The one-electron bond of charges 0.6 and 0.24, over all distances

In atomic units and in the continuum, h = −∇²/2 − 0.6/r₁ − 0.24/r₂ has the ground-state energy ε when its centres are fixed R apart. Bound E, the least value of ε + 0.144/R.

Final and intermediate bounds are rounded outwards (lower ones down, upper ones up), with their coefficients and those of P rounded in the safe direction. The gap comes from the printed bounds.

1. Local energies at a few distances. Put ξ = (r₁ + r₂)/R, η = (r₂ − r₁)/R, x = (1 − η)/2 and ψ = (ξ + c)^σ·e^(βη − pξ)P(x), with σ = 0.84R/(2p) − 1. Then hψ/ψ + 2p²/R² = (GP/P − f)/(2r₁r₂), where y = 1/(ξ + c),
f = σ[2pc + σ + 1 − 2(p(c² − 1) + cσ)y + (σ − 1)(c² − 1)y²] and GP = x(1 − x)(4(p² − β²)P + 4βP′ − P″) + (1 − 2x)((2β − 0.36R)P − P′).
By Barta's inequality, P > 0 and GP ≥ P·max f prove that h is at least −2p²/R². P comes from the power series, and a polynomial is nonnegative on [0, 1] if its coefficients' running sums are.
R = 1.4, p = 0.553: σ = 1.176/1.106 − 1 ≈ 0.063291, and c = 0.96 gives f ≤ 0.1345 − 0.0022y + 0.0047y² ≤ 0.1347 for 0 < y ≤ 1/1.96. With β = 0.2, P = 1 − 0.24x + 0.16x² has GP − 0.1347P = 0.0013 + 0.016524x + 0.00147536x² + 0.2025744x³ − 0.17011776x⁴ ≥ 0. So R²ε ≥ −0.611618.
R = 1.8, p = 0.694: σ = 1.512/1.388 − 1 ≈ 0.089337, and c = 0.95 gives f ≤ 0.2152 − 0.0030y + 0.0080y² ≤ 0.2158 for 0 < y ≤ 1/1.95. With β = 0.3, P = 1 − 0.264x + 0.221x² has GP − 0.2158P = 0.0002 + 0.0033872x + 0.109444584x² + 0.25058984x³ − 0.346206224x⁴ ≥ 0. So R²ε ≥ −0.963272.
R = 2.4, p = 0.891: σ = 2.016/1.782 − 1 ≈ 0.13131, and c = 0.94 gives f ≤ 0.3686 − 0.0051y + 0.0133y² ≤ 0.3696 for 0 < y ≤ 1/1.94. With β = 0.4, P = 1 − 0.434x + 0.322x² − 0.02x³ + 0.037x⁴ has GP − 0.3696P = 0.0004 + 0.0013064x + 0.005687384x² + 0.008344144x³ + 0.187047592x⁴ − 0.087539132x⁵ − 0.093814388x⁶ ≥ 0. So R²ε ≥ −1.587762.
R = 3.2, p = 1.15: σ = 2.688/2.3 − 1 ≈ 0.16870, and c = 0.9 gives f ≤ 0.547 + 0.023y + 0.027y² ≤ 0.567 for 0 < y ≤ 1/1.9. With β = 0.5, P = 1 − 0.72x + 0.55x² − 0.12x³ + 0.08x⁴ has GP − 0.567P = 0.001 + 0.03168x + 0.02687x² + 0.06178x³ − 0.0083x⁴ + 0.24232x⁵ − 0.3432x⁶ ≥ 0. So R²ε ≥ −2.645.
R = 4.4, p = 1.52: σ = 3.696/3.04 − 1 ≈ 0.21579, and c = 0.9 gives f ≤ 0.853 + 0.041y + 0.033y² ≤ 0.884 for 0 < y ≤ 1/1.9. With β = 0.8, P = 1 − 0.868x + 0.722x² − 0.15x³ + 0.179x⁴ has GP − 0.884P = 0.001424x + 0.0002512x² + 0.00604x³ + 1.3342728x⁴ − 0.0986816x⁵ − 1.1960064x⁶ ≥ 0. So R²ε ≥ −4.6208.
R = 6.1, p = 2.05: σ = 5.124/4.1 − 1 ≈ 0.24976, and c = 0.9 gives f ≤ 1.234 + 0.083y + 0.036y² ≤ 1.288 for 0 < y ≤ 1/1.9. With β = 1.4, P = 1 − 0.69x + 0.74x² + 0.19x³ + 0.56x⁴ has GP − 1.288P = 0.006 + 0.02996x + 0.05006x² + 0.02722x³ + 15.00594x⁴ − 9.90158x⁵ − 5.0232x⁶ ≥ 0. So R²ε ≥ −8.405.

2. Between them. R²ε is concave, since in units of R the operator R²h is linear in R. So it lies above its chords, and for U = ε + 0.144/R:
R ≤ 1.1: the united atom gives R²ε ≥ −0.3528R², and U ≥ −0.2219.
1.1 to 1.4: R²ε ≥ 0.2504 − 0.6158R, so U ≥ 0.2504/R² − 0.4718/R ≥ −0.2220, with the minimum at R = 1.1.
1.4 to 1.8: R²ε ≥ 0.6192 − 0.8792R, so U ≥ 0.6192/R² − 0.7352/R ≥ −0.2183, with the minimum at R ≈ 1.68.
1.8 to 2.4: R²ε ≥ 0.9103 − 1.0409R, so U ≥ 0.9103/R² − 0.8969/R ≥ −0.2210, with the minimum at R ≈ 2.03.
2.4 to 3.2: R²ε ≥ 1.5840 − 1.3216R, so U ≥ 1.5840/R² − 1.1776/R ≥ −0.2189, with the minimum at R ≈ 2.69.
3.2 to 4.4: R²ε ≥ 2.6238 − 1.6465R, so U ≥ 2.6238/R² − 1.5025/R ≥ −0.2151, with the minimum at R ≈ 3.49.
4.4 to 6.1: R²ε ≥ 5.1736 − 2.226R, so U ≥ 5.1736/R² − 2.082/R ≥ −0.2095, with the minimum at R ≈ 4.97.
R ≥ 6.1: ε rises with R (Lieb and Simon), so U ≥ −8.405/6.1² ≥ −0.2259.
The least of these gives E ≥ −0.2259.

3. A trial state at R = 2.2. Take e^(−0.78ξ)Y with Y = 1 + 0.45η + 0.2η². The volume element is (ξ² − η²)dξ dη. So for charges Z₁ and Z₂ and a decay rate w in ξ, ⟨h⟩ = 2⟨w²(ξ² − 1) + (1 − η²)Y′²/Y² − R(Z₁ + Z₂)ξ − R(Z₁ − Z₂)η⟩/(R²⟨ξ² − η²⟩), with separate averages over ξ and η. The weight e^(−1.56ξ) on ξ > 1 gives ⟨ξ⟩ = 64/39 and ⟨ξ²⟩ = 4721/1521. Also
Y² = 1 + 0.9η + 0.6025η² + 0.18η³ + 0.04η⁴ and (1 − η²)Y′² = 0.2025 + 0.36η − 0.0425η² − 0.36η³ − 0.16η⁴.
The weight Y² has mean 7253/6000 on |η| < 1, and gives ⟨η⟩ = 2016/7253, ⟨η²⟩ = 19301/50771 and ⟨(1 − η²)Y′²/Y²⟩ = 938/7253. So
⟨h⟩ ≈ 2(0.78²·2.1039 + 0.12933 − 1.848·1.6410 − 0.792·0.27795)/(2.2²(3.1039 − 0.38016)), and ⟨h⟩ ≤ −0.2796. Hence E ≤ −0.2796 + 0.144/2.2 ≤ −0.2141.

Result: −0.2259 ≤ E ≤ −0.2141. The gap is 34.6% of the trial state's bond energy, 0.0341. Numerical separation gives −0.2143 (uncertified), 0.0116 above the lower bound and 0.0002 below the upper. Against the separated limit −0.18, the bond is worth between 0.0341 and 0.0459. The weakest stretch starts at R = 6.1.